A one-dimensional cluster A₃BC with contact forces

The real line holds three bosons A of mass 1, one particle B of mass 1 and one particle C of mass 9. H = Σpᵢ²/2mᵢ + Σgᵢⱼδ(xᵢ − xⱼ) over ten pairs (ħ = 1), where g(AA) = −1, g(AB) = −3, g(AC) = −1 and g(BC) = −2. Is A₃BC stable, and where is the bottom E of its spectrum?

Decimal bounds, including those on the margin of stability, are rounded outwards (lower ones down, upper ones up). Percentages come from the printed bounds.

A pair of reduced mass μ has the cusp exp(−κ|x|), with κ = −μg: κ(AA) = 1 × 1/2 = 1/2, κ(AB) = 3 × 1/2 = 3/2, κ(AC) = 1 × 9/10 = 9/10 and κ(BC) = 2 × 9/10 = 9/5. So A₂ is bound at −½ × 1/2 × 1 = −1/4, AB is bound at −½ × 3/2 × 3 = −9/4, AC is bound at −½ × 9/10 × 1 = −9/20 and BC is bound at −½ × 9/5 × 2 = −9/5.

Hall–Post: the internal kinetic energy is the sum of the pairs' relative ones with weights (mᵢ + mⱼ)/13, and each weight divides that pair's energy. That gives E ≥ −3 × (1/4)/(2/13) − 3 × (9/4)/(2/13) − 3 × (9/20)/(10/13) − (9/5)/(10/13) = −10569/200 = −52.8450.

Barta: E is at least the least Hψ/ψ of any positive ψ. The product ψ of the ten cusps cancels every δ, and decays in each gap at the rate a = Σκ of the pairs spanning it. With vᵢ = −∂ᵢ ln ψ/mᵢ, the ten orderings up to reflection have
ordering | a | v | Hψ/ψ = −Σ½mv² | probability
AAABC | 17/5, 29/5, 36/5, 9/2 | −17/5, −12/5, −7/5, 27/10, 1/2 | −1441/100 | 0.0971
AAACB | 17/5, 29/5, 36/5, 63/10 | −17/5, −12/5, −7/5, 1/10, 63/10 | −2953/100 | 0.0693
AABAC | 17/5, 29/5, 61/10, 9/2 | −17/5, −12/5, −3/10, 8/5, 1/2 | −1111/100 | 0.1146
AABCA | 17/5, 29/5, 61/10, 17/5 | −17/5, −12/5, −3/10, 3/10, 17/5 | −1489/100 | 0.1516
AACAB | 17/5, 29/5, 67/10, 63/10 | −17/5, −12/5, −1/10, 2/5, 63/10 | −2863/100 | 0.0745
AACBA | 17/5, 29/5, 67/10, 17/5 | −17/5, −12/5, −1/10, 33/10, 17/5 | −1993/100 | 0.1381
ABAAC | 17/5, 67/10, 61/10, 9/2 | −17/5, −33/10, 3/5, 8/5, 1/2 | −1381/100 | 0.0992
ABACA | 17/5, 67/10, 61/10, 17/5 | −17/5, −33/10, 3/5, 3/10, 17/5 | −1759/100 | 0.1313
ACAAB | 17/5, 61/10, 67/10, 63/10 | −17/5, −3/10, −3/5, 2/5, 63/10 | −2629/100 | 0.0708
BAAAC | 63/10, 67/10, 61/10, 9/2 | −63/10, −2/5, 3/5, 8/5, 1/2 | −2251/100 | 0.0535
The least value, in AAACB, proves E ≥ −2953/100 = −29.5300. The probabilities go as 1/Πa, and averaging with their unrounded values gives E ≤ −18.6077.

The v need not be a gradient. Squaring ∂ᵢ + mᵢvᵢ proves E ≥ −max Σ½mv² whenever the separation speeds of two neighbours, before and after their exchange, add up to at least −2g: 2 for AA, 6 for AB, 2 for AC and 4 for BC. The optimum rounds to this, with v reversed and negated in mirror images.
ordering | v | Σ½mv²
AAABC | −4.08, −3.08, −2.08, 1.29, 0.89 | 19.6261
AAACB | −3.25, −2.25, −1.25, 0.24, 4.64 | 19.61775
AABAC | −4.34, −3.34, −1.03, 1.6, 0.79 | 19.6145
AABCA | −4.04, −3.04, −0.71, 0.5, 3.31 | 19.6367
AACAB | −2.97, −1.97, −0.07, 0.44, 5.12 | 19.57695
AACBA | −3.29, −2.29, −0.12, 2.67, 3.99 | 19.6234
ABAAC | −4.61, −3.4, 0.29, 1.29, 0.72 | 19.61295
ABACA | −4.34, −3.08, 0.59, 0.42, 2.99 | 19.5989
ACAAB | −2.72, −0.36, −0.26, 0.74, 5.48 | 19.6052
BAAAC | −5.79, −1, 0, 1, 0.64 | 19.60525
In AACBA, for instance, AA has 2 × 1 = 2, AC has 2.17 − 0.17 = 2 with ACABA, CB has 2.79 + 1.21 = 4 with AABCA and BA has 1.32 + 4.68 = 6 with AACAB. Hence E ≥ −19.6367.

For an upper bound, let the rate in a gap depend freely on the two groups that it separates: a = 3.6 for A–A₂BC, 5.5 for B–A₃C, 5.8 for C–A₃B, 6.1 for A₂–ABC, 6.7 for AB–A₂C, 6.8 for AC–A₂B and 7.6 for BC–A₃.
ordering | probability | v | Σ½mv² | contacts Σga
AAABC | 0.0807 | −3.6, −2.5, −1.5, 1.8, 29/45 | 14.22 | −3.6 − 6.1 − 22.8 − 11.6 = −44.1
AAACB | 0.0851 | −3.6, −2.5, −1.5, 7/30, 5.5 | 26.10 | −3.6 − 6.1 − 7.6 − 11 = −28.3
AABAC | 0.0902 | −3.6, −2.5, −0.7, 1, 29/45 | 12.22 | −3.6 − 18.3 − 20.4 − 5.8 = −48.1
AABCA | 0.1453 | −3.6, −2.5, −0.7, 16/45, 3.6 | 16.90 | −3.6 − 18.3 − 13.6 − 3.6 = −39.1
AACAB | 0.0965 | −3.6, −2.5, −1/15, 1.2, 5.5 | 25.47 | −3.6 − 6.1 − 6.7 − 16.5 = −32.9
AACBA | 0.1475 | −3.6, −2.5, −1/15, 3.1, 3.6 | 20.91 | −3.6 − 6.1 − 13.4 − 10.8 = −33.9
ABAAC | 0.0821 | −3.6, −3.1, −0.1, 1, 29/45 | 13.66 | −10.8 − 20.1 − 6.8 − 5.8 = −43.5
ABACA | 0.1323 | −3.6, −3.1, −0.1, 16/45, 3.6 | 18.34 | −10.8 − 20.1 − 6.8 − 3.6 = −41.3
ACAAB | 0.0866 | −3.6, −16/45, 0.1, 1.2, 5.5 | 22.90 | −3.6 − 6.8 − 6.7 − 16.5 = −33.6
BAAAC | 0.0537 | −5.5, −1.2, −0.1, 1, 29/45 | 18.22 | −16.5 − 6.7 − 6.8 − 5.8 = −35.8
The unrounded entries give E ≤ −19.0522, and sums of 3, 8 and 24 such functions, with identical particles told apart and then symmetrized, give −19.1504, −19.2516 and −19.2924 (2.7 s).

Against E ≤ −19.2924, relative gaps are 174% for Hall–Post, 53% for Barta and 1.7% for the unrounded v, whose bound is −19.6117 (20 ms). Uncertified, the optimum's multipliers (and the trial state) give probability 0.161 (0.157) to AACBA, 0.138 (0.146) to AABCA and 0.132 (0.134) to ABACA, the trial state's three likeliest orderings, while ⟨δ⟩ is 1.71 (1.72) for AA, 2.35 (2.28) for AB, 2.24 (2.28) for AC and 3.11 (2.97) for BC.

The same bound on the fragments gives thresholds of at least −11.8302 for A + A₂BC, at least −10.9184 for C + A₃B, at least −6.2696 for AC + A₂B, at least −6.2180 for A₂ + ABC, at least −3.7939 for AB + A₂C, at least −3.5313 for B + A₃C and −14/5 for BC + A₃. So A₃BC is stable, by at least 7.4622, or about 39% of |E|.